A sum of squares for a Heisenberg magnet on a graph of five sites and five bonds

Site i has spin sᵢ and spin vector Sᵢ (ħ = 1). Enclose the lowest eigenvalue E₀ of
  (a) H = 2S₁·S₂ + 2S₁·S₃ + 4S₂·S₄ + 4S₃·S₄ + S₄·S₅, with all spins 1/2
  (b) H = S₁·S₂ + S₁·S₃ + S₂·S₄ + S₃·S₄ + 3S₄·S₅, with all spins 1/2

Bounds are rounded outwards (lower ones down, upper ones up). Percentages come from the rounded numbers as printed.

(a) The aim is to write the energy as a constant plus squares A†A, whose means cannot be negative. Write [i j] for 4Sᵢ·Sⱼ. For spins ½, [i j]² = 3 − 2[i j] and [i j][j k] + [j k][i j] = 2[i k]. H is unchanged by the site permutation (2 3). Average the ground state over the group that this generates, and write ≃ between operators that then have equal means. Let K = 4H ≃ 4[1 2] + 8[2 4] + [4 5], and take
  A₁ = [1 5] + [2 5] + [3 5] + [4 5]
    A₁² = 12 − 2[1 5] + 2[1 2] + 2[1 3] + 2[1 4] − 2[2 5] + 2[2 3] + 2[2 4] − 2[3 5] + 2[3 4] − 2[4 5] ≃ 12 − 2[1 5] + 4[1 2] + 2[1 4] − 4[2 5] + 2[2 3] + 4[2 4] − 2[4 5]
  A₂ = 10 + 3[1 4] + 3[2 4] + 3[3 4] + [4 5]
    A₂² = 184 + 42[1 4] + 42[2 4] + 42[3 4] + 18[4 5] + 18[1 2] + 18[1 3] + 6[1 5] + 18[2 3] + 6[2 5] + 6[3 5] ≃ 184 + 42[1 4] + 84[2 4] + 18[4 5] + 36[1 2] + 6[1 5] + 18[2 3] + 12[2 5]
Let W = 3A₁² + A₂², and compare it with the energy term by term:
operator | coefficient in W | in 12K
[1 2] | 3·4 + 36 = 48 | 48
[2 4] | 3·4 + 84 = 96 | 96
[4 5] | 3·(−2) + 18 = 12 | 12
[1 5] | 3·(−2) + 6 = 0 | 0
[1 4] | 3·2 + 42 = 48 | 0
[2 5] | 3·(−4) + 12 = 0 | 0
[2 3] | 3·2 + 18 = 24 | 0
1 | 3·12 + 184 = 220 | 0
So 12K ≃ W − 220 − 48[1 4] − 24[2 3]. As ⟨W⟩ ≥ 0 and each bracket is −3 or 1, 4E₀ ≥ (−220 − 48 − 24)/12 = −73/3 ≥ −24.3334.

For an upper bound, take the state with
  S₂ + S₃ (spin 1) and S₁ + S₄ (spin 1) coupled to spin 0, with scalar product −2
  S₅ᶻ = 1/2
In a group of sites at its largest spin p, Sᵢ acts as sᵢ/p times the group's spin, and an inner bond gives sᵢsⱼ. A bond between separate factors of the state gives ⟨Sᵢᶻ⟩⟨Sⱼᶻ⟩. This gives ⟨H⟩ = 2·(−1/2) + 2·(−1/2) + 4·(−1/2) + 4·(−1/2) = −6.

Hence −6.0834 ≤ E₀ ≤ −6, a gap of 1.4% of the trial energy's depth below the spectrum's mean (at 0). Numerically (uncertified) E₀ ≈ −6.0471, so the upper bound has 56% of the slack.

(b) Average as before. Let K = 4H ≃ 2[1 2] + 2[2 4] + 3[4 5], and take
  A₁ = 10 + [2 4] + [3 4] + 3[4 5]
    A₁² = 133 + 18[2 4] + 18[3 4] + 42[4 5] + 2[2 3] + 6[2 5] + 6[3 5] ≃ 133 + 36[2 4] + 42[4 5] + 2[2 3] + 12[2 5]
  A₂ = 4 + [1 2] + [1 3]
    A₂² = 22 + 6[1 2] + 6[1 3] + 2[2 3] ≃ 22 + 12[1 2] + 2[2 3]
Let W = A₁² + 3A₂²:
operator | in W | in 18K
[1 2] | 3·12 = 36 | 36
[2 4] | 36 | 36
[4 5] | 42 | 54
[2 3] | 2 + 3·2 = 8 | 0
[2 5] | 12 | 0
1 | 133 + 3·22 = 199 | 0
So 18K ≃ W − 199 + 12[4 5] − 8[2 3] − 12[2 5]. Thus 4E₀ ≥ (−199 − 36 − 8 − 12)/18 = −85/6 ≥ −14.1667.

For an upper bound, take 2a + 3b − c − d, where a = (1,2)(4,5), b = (1,3)(4,5), c = (1,2)(3,4), d = (1,5)(2,4) are products of singlets (↑↓ − ↓↑)/√2, with the free spin up. Between two of them, Sᵢ·Sⱼ is −3/4 or 3/4 times the overlap if their bonds link i to j in an odd or even number of steps, and otherwise 0. So
  ⟨a|H|a⟩ = (3/4)(−1 − 3) = −3
  ⟨a|b⟩ = 1/2, ⟨a|H|b⟩ = (3/8)(−1 − 1 − 3) = −15/8
  ⟨a|c⟩ = −1/2, ⟨a|H|c⟩ = (−3/8)(−1 − 1 − 3) = 15/8
  ⟨a|d⟩ = −1/2, ⟨a|H|d⟩ = (−3/8)(−1 − 1 − 3) = 15/8
  ⟨b|H|b⟩ = (3/4)(−1 − 3) = −3
  ⟨b|c⟩ = −1/4, ⟨b|H|c⟩ = (−3/16)(−1 − 1 − 1 − 1 − 3) = 21/16
  ⟨b|d⟩ = −1/4, ⟨b|H|d⟩ = (−3/16)(−1 − 1 − 1 − 1 − 3) = 21/16
  ⟨c|H|c⟩ = (3/4)(−1 − 1) = −3/2
  ⟨c|d⟩ = 1/4, ⟨c|H|d⟩ = (3/16)(−1 − 1 − 1 − 1 − 3) = −21/16
  ⟨d|H|d⟩ = (3/4)(−1) = −3/4
and ⟨H⟩ = [4·(−3) + 12·(−15/8) − 4·(15/8) − 4·(15/8) + 9·(−3) − 6·(21/16) − 6·(21/16) − 3/2 + 2·(−21/16) − 3/4]/[4 + 12·(1/2) − 4·(−1/2) − 4·(−1/2) + 9 − 6·(−1/4) − 6·(−1/4) + 1 + 2·(1/4) + 1] = −259/76 ≤ −3.4078.

Hence −3.5417 ≤ E₀ ≤ −3.4078, a gap of 3.9% of the trial energy's depth below the spectrum's mean (at 0). Numerically E₀ ≈ −3.4162, so the lower bound has 94% of the slack.